The Neumann gap of an undecomino

· A B C
D E F G
H I · ·
J K · ·

With ∂ψ/∂n = 0 on the boundary of these 11 unit squares, the continuum −∇² has λ₁ = 0. Bound λ₂. Refine the bounds with high-order elements.

Bounds are rounded outwards (lower ones down, upper ones up). Widths come from the printed bounds.

Let m be the mean of ψ on a square. Over adjacent pairs, Σ(m − m′)² ≤ ∫|∇ψ|², and the variance within the squares is at most ∫|∇ψ|²/π². Adding the variances between and within them gives 1/λ₂ ≤ 1/a + 1/π², where a is the gap of the squares' graph Laplacian.

Dropping BF, CG, HI and JK leaves a tree. Join every pair of squares by its path. By Cauchy–Schwarz, 11/a is at most the largest total length of the paths through one link.

link | smaller side | sizes | each side's summed distances to it | total length
AE | ABC | 3, 8 | 3, 12 | 3×8 + 8×3 + 3×12 = 84
DE | DHJ | 3, 8 | 3, 12 | 3×8 + 8×3 + 3×12 = 84
AB | BC | 2, 9 | 1, 20 | 2×9 + 9×1 + 2×20 = 67
DH | HJ | 2, 9 | 1, 20 | 2×9 + 9×1 + 2×20 = 67
EF | FG | 2, 9 | 1, 15 | 2×9 + 9×1 + 2×15 = 57
EI | IK | 2, 9 | 1, 15 | 2×9 + 9×1 + 2×15 = 57
BC | C | 1, 10 | 0, 29 | 10 + 29 = 39
HJ | J | 1, 10 | 0, 29 | 10 + 29 = 39
FG | G | 1, 10 | 0, 24 | 10 + 24 = 34
IK | K | 1, 10 | 0, 24 | 10 + 24 = 34

So a ≥ 11/84 and λ₂ ≥ 0.129. The full Laplacian has the diagonal (2, 3, 2, 2, 4, 3, 2, 3, 3, 2, 2). With 0.284 taken off it, the pivots are 1.72, 2.13, 1.25, 1.72, 2.33, 1.26, −0.905, 2.13, 2.25, 1.15, 0.00043. Only G's is negative, so a > 0.284 and λ₂ ≥ 0.276. From above, try a bilinear ψ with these corner values:

  ·   8  11  18  21
 −8   0   9  17  21
−11  −9   0  16  20
−18 −17 −16   ·   ·
−21 −21 −20   ·   ·

Summed from A to K, ∫|∇ψ|² = (402 + 352 + 76 + 402 + 972 + 1078 + 102 + 352 + 1078 + 76 + 102)/6 = 832, ∫ψ² = (1956 + 6982 + 13378 + 1956 + 486 + 4492 + 12372 + 6982 + 4492 + 13378 + 12372)/36 = 13141/6 and ∫ψ = 0. Without its mean, ψ gives λ₂ ≤ 0.380. On triangles of diameter h, Crouzeix–Raviart elements with Liu's correction, and conforming linear ones, give these lower and upper bounds:

h | edges | lower | upper | width/upper | time
1 | 74 | 0.305 | 0.383 | 20% | 10 ms
1/2 | 280 | 0.327 | 0.356 | 8.1% | 20 ms
1/4 | 1088 | 0.335 | 0.346 | 3.2% | 40 ms
1/8 | 4288 | 0.3384 | 0.3426 | 1.2% | 0.2 s (also bounding λ₃ to λ₆)

The finest mesh also proves λ₃ ≥ ρ = 1.2. For a normalized trial state u of energy Λ < ρ and a field σ with div σ = −Λu and σ·n = 0 on the walls, let η² = ∫|σ − ∇u|². Lehmann–Goerisch gives 1/λ₂ ≤ 1/Λ + ρη²/(Λ²(ρ − Λ)).

degree | triangles | η² | lower | upper Λ | width/upper | time
2 | 44 | 0.0076 | 0.335 | 0.346 | 3.2% | 20 ms
3 | 92, graded | 0.000105 | 0.34040 | 0.340551 | 0.044% | 30 ms
4 | 140, graded | 2.85×10⁻⁶ | 0.3404726 | 0.34047663 | 0.0012% | 50 ms